Deep tunnelling of CD₃ in 1,1-difluoroacetone

The CD₃ group of 1,1-difluoroacetone (SMILES CC(=O)C(F)F), with the dihedral H–C–C–O near 0°, turns about its C–C bond. In cm⁻¹, on 2π-periodic functions,

H = −2.69 d²/dφ² + V, V = 248(1 − cos 3φ)/2 − 29(1 − cos 6φ)/2.

V was fitted to MP2/def2-TZVP energies along a relaxed scan, and F = 2.69 comes from the reduced moment of inertia; the rounded numbers define H.

The ground state, of energy E₀, has period 2π/3. The lowest level whose state gains a phase exp(2πi/3) over that angle lies higher by δ. Bound δ without subtracting two energies. All claims are about this model, not about experiment.

Bounds on E₀, δ and the integrals M and R are rounded outwards (lower ones down, upper ones up), but the tabulated q± and ψ± to the nearest. Ratios, percentages and bounds on δ come from the printed numbers.

Put θ = 3φ, let ψ be the ground state, and write M = ∫ψ² dθ and R = ∫ψ⁻² dθ over one period. Write the other state as fψ, with f(θ + 2π) = exp(2πi/3)f(θ). Then δ = min 24.21∫ψ²|f′|²/∫ψ²|f|². Over any period f changes by √3|f|, so by Cauchy–Schwarz 3|f|² ≤ R∫ψ²|f′|², and δ ≥ 72.63/(MR). Since 4·29 < 248, V rises all the way from θ = 0 to π, and ψ falls. Now try f = 1 + (exp(2πi/3) − 1)t, with t(θ) = R⁻¹∫₀^θ ψ⁻². It has |f|² = 1 − 3t(1 − t), and ψ²t ≤ θ/R up to π, so ∫ψ²|f|² ≥ M − 3π²/R and δ ≤ 72.63/(MR − 3π²).

A rough E₀ is enough. With c = cos θ, exp(1.13c) has local energy 64.08625 − 96.6427c + 59.91375c² ≥ 25.1, which is Barta's lower bound. The state cos^4(θ/2) has ⟨c⟩ = 4/5 and energy 24.21·4²/28 + 248/10 − 29·9/(5·6) ≈ 13.83 + 24.80 − 8.70. So 25.1 ≤ E₀ ≤ 30.

Start at the barrier top with ψ = 1, ψ′ = 0, and follow ψ″ = qψ, q = (V − E₀)/24.21, into the well. By Sturm's comparison a larger q makes ψ larger. On 6 steps of 30°, use q₊ = (max V − 25.1)/24.21 or q₋ = (min V − 30)/24.21, with values of ψ± at each step's end:

θ | V | q₋ | q₊ | ψ₋ | ψ₊
180° to 150° | 248.0 to 224.1 | 8.019 | 9.207 | 2.32 | 2.55
150° to 120° | 224.1 to 164.3 | 5.545 | 8.221 | 8.25 | 11.3
120° to 90° | 164.3 to 95.0 | 2.685 | 5.748 | 23.0 | 43.2
90° to 60° | 95.0 to 40.3 | 0.4234 | 2.887 | 45.9 | 124
60° to 30° | 40.3 to 9.4 | −0.8524 | 0.6258 | 64.7 | 255
30° to 0° | 9.4 to 0.0 | −1.239 | −0.6500 | held | 378

The first entries are cosh(2.832π/6) and cosh(3.034π/6). ψ₋ is held constant from the step on which it would turn down, since the true ψ keeps rising. Integrating exactly, M ≤ 2∫ψ₊² ≤ 156000 and R ≤ 2∫ψ₋⁻² ≤ 0.715, which already proves δ ≥ 0.000651 cm⁻¹. The table refines the steps, and its starred rows use 29.62 ≤ E₀ ≤ 29.621, from 7 plane waves and a Schur complement.

steps | M | R | δ | upper/lower | time
6 | [9290, 156000] | [0.660, 0.715] | [0.000651, 0.0120] | 18 | 2 ms
20 | [25000, 69400] | [0.664, 0.681] | [0.00153, 0.00439] | 2.9 | 2 ms
100 | [34100, 51800] | [0.6663, 0.6758] | [0.00207, 0.00321] | 1.55 | 7 ms
500 | [36300, 48800] | [0.6668, 0.6751] | [0.00220, 0.00301] | 1.37 | 40 ms
2500 | [36700, 48200] | [0.6670, 0.6750] | [0.00223, 0.00298] | 1.34 | 200 ms
2500* | [37520, 37760] | [0.674254, 0.674321] | [0.002852, 0.002875] | 1.0081 | 200 ms
20000* | [37622, 37654] | [0.6742826, 0.6742923] | [0.0028605, 0.0028665] | 1.0021 | 1.6 s

At 2500 steps the rough E₀ accounts for 97% of ln(upper/lower). In the end E₀ is known to 0.001 cm⁻¹ and δ to 6.0×10⁻⁶, or 0.21% of itself; subtraction would need both levels to 8 digits (uncertified, it gives 0.0028623). Half a tunnelling period of the CD₃ group in 1,1-difluoroacetone is about 5.8×10⁻⁹ s. Mathieu's deep-well formula 145.26·√(2/π)·s^(3/4)·exp(−4√s), with s = 248/24.21 ≈ 10.2437 and the term −29(1 − cos 6φ)/2 ignored, gives 0.00183, or 0.640 times the lower bound.

Gaps and ratios use the printed bounds unless stated. Intermediate decimals and uncertified values are each rounded from full precision. The final bounds are the row with 20000 steps, and the worked staircase is the first row.